Grand potential of free fermions on a three-dimensional net with coordination 2 and 6 at T = 1/2

The infinite net has sites A and B in each cell (r₁,r₂,r₃). The bonds are A–B, A–B(−1,0,0), B–B(0,1,0), B–B(0,0,1) and their translates, where a bare letter means cell 0. Spinless fermions hop with the one-particle matrix h, whose elements are −1 on every bond, with site energies 0 on A and 2 on B measured from the chemical potential. With Boltzmann's constant 1, bound W = 1/2 − T ln 2 − Ω, where Ω is the grand potential per site.

Bounds are rounded outwards (lower ones down, upper ones up), and the gaps between them come from the printed numbers.

Over h's eigenvalues ε, Ω = ⟨ε⟩/2 − T⟨ln 2cosh(ε/2T)⟩. So W is the mean of g(x) = (1/2) ln cosh(√x) over the spectrum of x = h². As a sum of T ln(1 + x/ν²) over Matsubara frequencies ν, g has derivatives of alternating sign. The absolute entries of h map the site weights (1, 2) to (4, 14), at most 7 times as much, so x ≤ 49.

Summing the squares in a row of hᵏ gives the diagonal of h²ᵏ.
At A, h²: 2×1² = 2; h⁴: 3×2² + 10×1² = 22; h⁶: 2×11² + 9×4² + 14×2² + 18×1² = 460; h⁸: 2×44² + 8×27² + 22² + 10×12² + 4×8² + 8×6² + 14×4² + 16×3² + 20×2² + 18×1² = 12638.
At B, h²: 2² + 6×1² = 10; h⁴: 10² + 4×4² + 6×2² + 14×1² = 202; h⁶: 40² + 4×25² + 4×12² + 2×11² + 4×6² + 10×4² + 8×3² + 16×2² + 14×1² = 5372; h⁸: 202² + 4×128² + 4×84² + 4×46² + 2×44² + 2×28² + 8×27² + 8×24² + 16×12² + 4×8² + 20×6² + 10×4² + 24×3² + 8×2² + 14×1² = 162610.

For k = 0, 1, …, the moments mₖ = ⟨xᵏ⟩ begin 1, 6, 112, 2916, 87624, 2842236, 96685288, 3399365640. The means of (49 − x)xᵏ begin 43, 182, 2572, 55260, 1451340, 42584276.

A Gauss, Radau or Lobatto rule replaces the spectrum by a few weighted nodes with the same moments up to order K, fixing none, one or both ends of x's range as nodes. The others are the roots of a polynomial that is orthogonal under the weight which vanishes at those ends. The rule integrates a Hermite interpolant of g, whose remainder has one sign, so rules with a node at 0 give lower bounds and the others upper bounds.
K = 1: Lobatto gives (43/49) g(0) + (6/49) g(49), so W ≥ 0.386.
   Gauss gives g(6), so W ≤ 0.882.
K = 2: Radau gives (19/28) g(0) + (9/28) g(56/3), so W ≥ 0.582.
   Radau gives 0.9605 g(182/43) + (76/1925) g(49) ≈ 0.6629 + 0.1245, so W ≤ 0.788.
K = 3: Lobatto gives 0.6147 g(0) + 0.3694 g(1286/91) + 0.01593 g(49) ≈ 0 + 0.566 + 0.050, so W ≥ 0.616.
   Gauss, from the roots of 19x² − 561x + 1238, gives 0.8545 g(2.402) + 0.14553 g(27.124) ≈ 0.385 + 0.329, so W ≤ 0.714.
K = 4: Radau, from the roots of 619x² − 24894x + 163854, gives 0.5115 g(0) + 0.4060 g(8.292) + 0.08251 g(31.92) ≈ 0 + 0.444 + 0.204, so W ≥ 0.648.
   Radau, from the roots of 19368x² − 477019x + 860534, gives 0.8138 g(1.960) + 0.1792 g(22.67) + 0.006988 g(49) ≈ 0.312 + 0.365 + 0.022, so W ≤ 0.699.
K = 5: Lobatto, from the roots of 430267x² − 15251895x + 84897360, gives 0.4763 g(0) + 0.41659 g(6.9155) + 0.10404 g(28.532) + 0.003074 g(49) ≈ 0 + 0.40446 + 0.24181 + 0.00969, so W ≥ 0.655.
   Gauss, from the roots of 41909x³ − 2113857x² + 23743431x − 27915246, gives 0.7278 g(1.329) + 0.2180 g(14.47) + 0.05423 g(34.64) ≈ 0.202 + 0.339 + 0.141, so W ≤ 0.682.

Gaps are relative to the last row's midpoint, W ≈ 0.670, and some odd K are skipped.
K | W ≥ | W ≤ | gap/W
6 | 0.663 | 0.678 | 2.2%
7 | 0.6654 | 0.6734 | 1.2%
8 | 0.6677 | 0.6722 | 0.67%
10 | 0.6691 | 0.6706 | 0.22%
12 | 0.66956 | 0.67005 | 0.073%
14 | 0.66970 | 0.66987 | 0.025%
These rules and 14 exact moments took 0.2 s. The high-temperature series begins 3/2 − 14/3 + 162/5 − 20689/70 ≈ −266.3, with growing terms. At K = 8, knowing only x ≤ 98 gives W ≤ 0.6729, and having no ceiling W ≤ 0.6734, which multiply the gap by 1.2 and 1.3.

The derivatives of ½√x tanh(√x/2T) and of √x alternate too. At K = 14, the first gives the energy −0.3770 ≤ ⟨H − μN⟩ ≤ −0.3757 per site, hence for the entropy s = (⟨H − μN⟩ − Ω)/T, 0.2785 ≤ s ≤ 0.2815. The second gives −0.452 ≤ Ω ≤ −0.415 at T = 0.